Weighted cluster bounds for the attractive Hubbard model on the maple-leaf lattice at n = 2/3

Spin-½ electrons move on an infinite two-dimensional lattice with sites A, B, C, D, E and F in each cell. Each cell's bonds, with the far end's cell offset in brackets, are of three types:
  α: A–B, A–F, B–C, C–D, D–E, E–F
  β: A–D(1,0), B–E(0,1), F–C(1,−1)
  γ: A–E(1,0), B–D(1,0), B–F(0,1), C–E(0,1), A–C(1,−1), F–D(1,−1)
Each site has five bonds.

  H = −Σ_bonds t T_ij + Σ_sites U d_i,

with T_ij = Σ_σ (c†_iσ c_jσ + h.c.), n_i = n_i↑ + n_i↓ and d_i = n_i↑ n_i↓. Here t = 1 and U = −6. There are n = 2/3 electrons per site, or 4 per cell, and e is the ground-state energy per site. How well do clusters of 2 to 8 sites, and stars, bound e from below?

Bounds are rounded outwards (lower ones down, upper ones up), and levels are rounded down unless marked “about”. Unless stated otherwise, gaps and percentages come from the printed numbers.

Single bonds. Sharing each site's terms equally among its bonds writes H − μ Σ n_i, with μ = −6.7, as a sum of two-site operators h.
  α, 6 per cell: h = −T_12 − 1.2(d_1 + d_2) + 1.34(n_1 + n_2). With N = 0 to 4 electrons the lowest levels are 0, 0.34, 2.08 − 0.2√109 ≥ −0.0081, 1.82 and 2.96.
  β, 3 per cell: the same h as α.
  γ, 6 per cell: the same h as α.
A cell has ⟨Σ n_i⟩ = 4, so e ≥ [6 × (−0.0081) + 3 × (−0.0081) + 6 × (−0.0081) − 6.7 × 4]/6 ≥ −4.4870.

Stars. Give each site its own terms, with μ = −3.2, and half of each of its bonds. Its neighbours then enter through a single orbital 2, with hopping ½√(Σt²).
  Σt² = 5 × 1², so h = −√1.25 T_12 − 6 d_1 + 3.2 n_1, with lowest levels 0, 1.6 − 0.1√381 ≥ −0.3520, −1.0182, 1.8 − 0.1√321 ≥ 0.0083 and 0.4 for N = 0 to 4.
So e ≥ [6 × (−1.0182) − 3.2 × 4]/6 ≥ −3.1516.

Upper bounds come from trial states. Uncorrelated sites, filled at random so as to minimize just the on-site terms, have energy −2. A BCS state (on-site pair amplitudes up to 0.34) gives e ≤ −2.7425. Separate strips holding 13/15 of the bonds, in matrix-product states of bond dimension 120, give e ≤ −2.7388. A gap is the distance from a lower bound to −2.7425, relative to the energy −2 + 2.7425 = 0.7425 gained over the uncorrelated sites.

Anderson's clusters. Averaging a ground state over the lattice's symmetries keeps its energy and gives equivalent terms equal means. All sites are equivalent. So if a cluster operator h has the same total coefficient, for each type of term, as one cell of H − μ Σ n_i, then 6e − 4μ = ⟨h⟩, which is at least the lowest level λ of h over all sectors of particle number and Sᶻ. Each bound has its own best μ, and a cluster's means refer to a mixture of the lowest states of h with the right density. The table gives the lower bound on e when each total is shared equally, and when the shares are optimized. Sites are named by position, so B10 is site B of cell (1,0).
row | sites | shape | bonds | largest sector | equal weights | optimized | gap | seconds
(a) | A00 B00 D10 | triangle | 1α 1β 1γ | 9 | −4.2547 | −4.1963 | 196% | <0.1
(b) | A00 B00 F01 D10 | two triangles | 1α 1β 3γ | 36 | −3.8738 | −3.5819 | 113% | <0.1
(c) | A00 B00 E01 F01 D10 | three triangles | 2α 2β 3γ | 100 | −3.4943 | −3.3328 | 80% | 0.2
(d) | A00 B00 E01 F01 C10 D10 | four triangles | 3α 3β 3γ | 400 | −3.3303 | −3.2165 | 64% | 0.2
(e) | A00 B00 C00 E01 F01 D10 | four triangles | 3α 2β 4γ | 400 | −3.3097 | −3.1301 | 52% | 0.6
(f) | A00 B00 C00 E01 F01 C10 D10 | five triangles | 4α 3β 4γ | 1225 | −3.2612 | −3.0942 | 47% | 2
(g) | A01 B01 F01 F02 C10 C11 D11 E11 | six triangles | 4α 3β 6γ | 4900 | −3.2269 | −3.0700 | 44% | 10
Optimized, (d) with 6 sites beats every equal-weight row.

Number the sites as listed, from 1. Row (a) has bonds α 12, β 13, γ 23. Its optimized weights, at μ = −2.42, round to
  h = −6 T_12 − 3 T_13 − 6 T_23 − 9.25 d_1 − 17.5 d_2 − 9.25 d_3 + 2.8 n_1 + 8.91 n_2 + 2.81 n_3.
With 0, 1, 2, … electrons the lowest levels are about 0.00, −5.27, −15.497, −12.63, −14.92, −6.44, −6.96. The proved minimum gives e ≥ [−15.4975 − 2.42 × 4]/6 ≥ −4.1963.

Row (d) has bonds α 12 34 56, β 16 23 45, γ 24 26 46. Its optimized weights, at μ = −3.63, round to
  h = −6(T_12 + T_34 + T_56)/3 − 3(T_16 + T_23 + T_45)/3 − 6(T_24 + T_26 + T_46)/3 + 1.25(d_1 + d_3 + d_5)/3 − 37.25(d_2 + d_4 + d_6)/3 + 1.6(n_1 + n_3 + n_5)/3 + 20.18(n_2 + n_4 + n_6)/3.
The levels are about 0.00, −1.56, −4.787, −4.765, −4.779, −4.71, −4.70, −2.56, −0.73, 1.54, 3.34, 5.82, 7.56. The proved minimum gives e ≥ [−4.7869 − 3.63 × 4]/6 ≥ −3.2179. A separate certificate, not shown, has less rounded coefficients, and its own minimum over all particle numbers gives −3.2165.

Row (e) has bonds α 12 23 45, β 16 24, γ 25 26 34 56. Its optimized weights, at μ = −3.27, round to
  h = −2.68 T_12 − 2.61 T_23 − 0.71 T_45 − 0.26 T_16 − 2.74 T_24 − 2.56 T_25 − 2.54 T_26 − 0.28 T_34 − 0.62 T_56 − 0.52 d_1 − 27.95 d_2 − 0.08 d_3 − 2.81 d_4 − 2.71 d_5 − 1.93 d_6 + 0.44 n_1 + 15.18 n_2 + 0.21 n_3 + 1.44 n_4 + 1.34 n_5 + 1.01 n_6.
The levels are about 0.00, −1.89, −5.676, −5.53, −5.700, −5.52, −5.61, −5.24, −5.09, −4.17, −4.04, 1.78, 3.24. The proved minimum gives e ≥ [−5.7004 − 3.27 × 4]/6 ≥ −3.1301.

Row (f) has bonds α 12 23 45 67, β 17 24 56, γ 25 27 34 57. In its certificate, at μ = −3.35, h is the sum over rows of the coefficient times the average of the operators.
operators | equal share | mean at equal shares (uncertified) | optimized coefficient, rounded
T_ij on α bonds, total −6:
  T_12 | 1/4 | 0.63 | −2.15
  T_23 | 1/4 | 0.78 | −2.27
  T_45 | 1/4 | 0.51 | −1.05
  T_67 | 1/4 | 1.04 | −0.53
T_ij on β bonds, total −3:
  T_17 | 1/3 | 0.57 | −0.57
  T_24 | 1/3 | 0.76 | −1.91
  T_56 | 1/3 | 0.67 | −0.52
T_ij on γ bonds, total −6:
  T_25 | 1/4 | 0.70 | −2.37
  T_27 | 1/4 | 0.69 | −2.34
  T_34 | 1/4 | 1.21 | −0.31
  T_57 | 1/4 | 0.95 | −0.98
d_i, total −36:
  d_1 | 1/7 | 0.22 | −0.43
  d_2 | 1/7 | 0.16 | −20.8
  d_3 | 1/7 | 0.29 | −1.8
  d_4 | 1/7 | 0.25 | −1.83
  d_5 | 1/7 | 0.13 | −6.06
  d_6 | 1/7 | 0.20 | 0.14
  d_7 | 1/7 | 0.27 | −5.22
n_i, total 20.1:
  n_1 | 1/7 | 0.56 | 0.49
  n_2 | 1/7 | 0.61 | 11.38
  n_3 | 1/7 | 0.81 | 1.15
  n_4 | 1/7 | 0.75 | 1.06
  n_5 | 1/7 | 0.50 | 3.1
  n_6 | 1/7 | 0.59 | 0.18
  n_7 | 1/7 | 0.84 | 2.74
The levels are about 0.00, −1.52, −4.99, −5.01, −5.165, −5.05, −5.166, −4.83, −4.66, −3.89, −3.37, −2.20, −1.69, 3.22, 4.20. The proved minimum gives e ≥ [−5.1664 − 3.35 × 4]/6 = −3.0944. A separate certificate with less rounded coefficients gives −3.0942. Equal weights let ⟨T_67⟩ exceed ⟨T_45⟩ by 0.53, and the optimum brings both to about 0.77.

Reweighting (f) gains 0.1670, or 32% of its gap at equal weights. By the unrounded bounds of separate runs, reweighting only T_ij gives 22% of that gain, only d_i gives 9% and only n_i gives 9%. Reweighting all but T_ij gives 46%, all but d_i gives 24% and all but n_i gives 26%.

The gap 0.3517 of (f) splits among the terms of H by the difference of their uncertified means:
term | coefficient per site | mean in the bound | in the best trial state | part of the gap
T_ij on α bonds | −1 | 0.769 | 0.502 | 0.267
T_ij on β bonds | −0.5 | 0.697 | 0.583 | 0.057
T_ij on γ bonds | −1 | 0.687 | 0.575 | 0.112
d_i | −6 | 0.215 | 0.229 | −0.084

Result: −3.0700 ≤ e ≤ −2.7425, a gap of 44%. The lower bound comes from row (g), by a separate certificate that is not shown.